The Hartree–Fock weight in quartet TiCl, from energy moments

TiCl has a bond of 2.24 Å, with z pointing from Ti to Cl. Ĥ is the Coulomb Hamiltonian of 9 electrons (30 more are frozen) in 9 orbitals: 10σ² 4π⁴ 11σ¹ 1δ² of Hartree–Fock (ROHF) in def2-TZVP, and the 3 virtual combinations closest to the MINAO space. Its rounded integrals define a finite-basis problem, not the continuum one. Energies are in mEh, with totals counted from E(ROHF) = −1307.973 Eh. The spin-averaged Fock levels are 10σ −471 (92% on Cl), 4π −433 (97% on Cl), 11σ −105 (97% on Ti), 1δ −57 (100% on Ti), 5π 188 (97% on Ti) and 12σ 199 (91% on Ti). Percentages are uncertified weights of orbitals on atoms and, below, of vectors in excitations i → a of the ROHF determinant (only the largest are listed).

ψ is the lowest of 1472 ⁴A₂ states (in C₂v), with energy E₀. Bound w = |⟨Φ|ψ⟩|², for the ROHF determinant Φ, from its Lanczos coefficients a_k (diagonal) and b_k, which encode its energy moments, and a sharp floor under the second level. Bounds are rounded outwards. Widths are taken from the printed bounds; other table entries, intermediate steps and diagnostics use unrounded values.

As exceptions, (V/D)², the share of the variance and the share of the slack come from the printed numbers.

The second ⁴A₂ level (99% 1δ → 12σ), rounded down, is β = 15. A verified Cholesky factorization of Ĥ − β plus a rank-one term proves that only ψ lies below it (this step needs the whole matrix, and is not timed below). So w is Φ's whole weight below 15. These are the heaviest excitations in ψ, each with the norm V and mean energy D of its part of ĤΦ, and the first-order weight (V/D)² (all uncertified):
excitation | coupling V | energy D | (V/D)² | weight in ψ
1δ² → 5π² | 21 | 21 | 1.0 | 0.26
10σ 4π → 5π 12σ | 44 | 1340 | 0.0011 | 0.0011
10σ → 12σ | 10 | 412 | 0.00059 | 0.00087
4π → 5π | 9 | 411 | 0.00048 | 0.00058
4π² → 5π² | 31 | 1388 | 0.00050 | 0.00047

Their V² make up 76% of the variance, b₁² = 68.13². With a₁ = 0, Cantelli's inequality gives w ≥ 15²/(15² + 68.13²) ≈ 0.046. Next, a₂ = 1200.05, so the Ritz values are 600.025 ∓ √(600.025² + 68.13²) = −3.86 and 1203.91. As E₀ is below the first, averaging (Ĥ − 1203.91)² in Φ gives w ≤ (68.13² + 1203.91²)/1207.77² ≈ 0.997 (Gauss). For the other side, the pivots of the Lanczos matrix minus β start from d₁ = −15, with d₂ = 1200.05 − 15 + 68.13²/15 = 1494.5. Closing the chain with a* = β + b₂²/d₂ = 15 + 740.53²/1494.5 = 381.9 makes β an eigenvalue, with the levels −72.1, 15 and 1639.1 (Gauss–Radau) and the lowest eigenvector (1, −1.0584, 1.7262). No spectrum with these moments has less weight below β (Chebyshev–Markov–Stieltjes), so w ≥ 1/(1 + 1.0584² + 1.7262²) ≈ 0.196.

Repeating this for 10 steps (17 ms to find a_k and b_k), the lowest levels also enclose E₀ (Lehmann, Ritz). The last column uses the uncertified w = 0.7305:
k | a_k | b_k | d_k | a* | E₀ ≥ | E₀ ≤ | w ≥ | w ≤ | width/(1 − w)
1 | 0 | 68 | −15 | −294 | −309.5 | 0 | 0.046 | 1 | 3.5
2 | 1200 | 741 | 1495 | 382 | −72.2 | −3.8 | 0.196 | 0.997 | 3.0
3 | 1952 | 1545 | 1570 | 1535 | −43.2 | −5.0 | 0.308 | 0.994 | 2.5
4 | 3082 | 2008 | 1548 | 2620 | −35.7 | −6.2 | 0.360 | 0.988 | 2.3
5 | 4685 | 2374 | 2065 | 2746 | −31.9 | −7.8 | 0.395 | 0.974 | 2.1
6 | 6075 | 2675 | 3329 | 2165 | −27.8 | −9.1 | 0.441 | 0.956 | 1.9
7 | 6179 | 3447 | 4014 | 2976 | −24.3 | −9.8 | 0.492 | 0.944 | 1.7
8 | 3761 | 1265 | 785 | 2052 | −23.4 | −12.1 | 0.509 | 0.891 | 1.4
9 | 4646 | 2792 | 2594 | 3019 | −22.7 | −13.6 | 0.522 | 0.847 | 1.2
10 | 5495 | 2406 | 2476 | 2354 | −22.0 | −15.0 | 0.535 | 0.801 | 0.99

At k = 3, 62% of the slack is in the lower bound, whose spectrum puts 0.69 at 15. The true second level has no weight, and the heaviest excited levels have 0.26 at 31 (73% 1δ² → 5π²), 0.0013 at 301 (57% 4π → 5π) and 0.0014 at 339 (50% 10σ → 12σ), uncertified. Lowering β to −1 or −11 would leave w ≥ 0.010 or 0. Knowing E₀ = −16.90 would give Eckart's w ≥ 15/31.90 ≈ 0.470, and Gordon's w ≤ 1/(1 + (16.90/68.13)²) ≈ 0.943, and then [0.577, 0.862] at k = 2, [0.600, 0.806] at k = 3 and [0.617, 0.782] at k = 4.

Varying Ti–Cl, with new orbitals each time:
Ti–Cl | b₁ | a₂ | b₂ | β | w ≥ (Cantelli) | w at k = 2 | w later | heaviest excitation
2.00 Å | 95 | 1336 | 789 | 34 | 0.114 | [0.386, 0.996] | [0.8420, 0.8456] at k = 18 | 14% 1δ² → 5π²
2.24 Å | 68 | 1200 | 741 | 15 | 0.046 | [0.196, 0.997] | [0.632, 0.736] at k = 14 | 26% 1δ² → 5π²
2.50 Å | 51 | 1024 | 707 | 1 | 0.0003 | [0.009, 0.998] | [0.6206, 0.6295] at k = 20 | 37% 1δ² → 5π²
2.70 Å | 42 | 874 | 687 | −7 | none | [0, 0.998] | [0.562, 0.576] at k = 20 | 42% 1δ² → 5π²

So w falls at each step from 2.00 Å to 2.70 Å.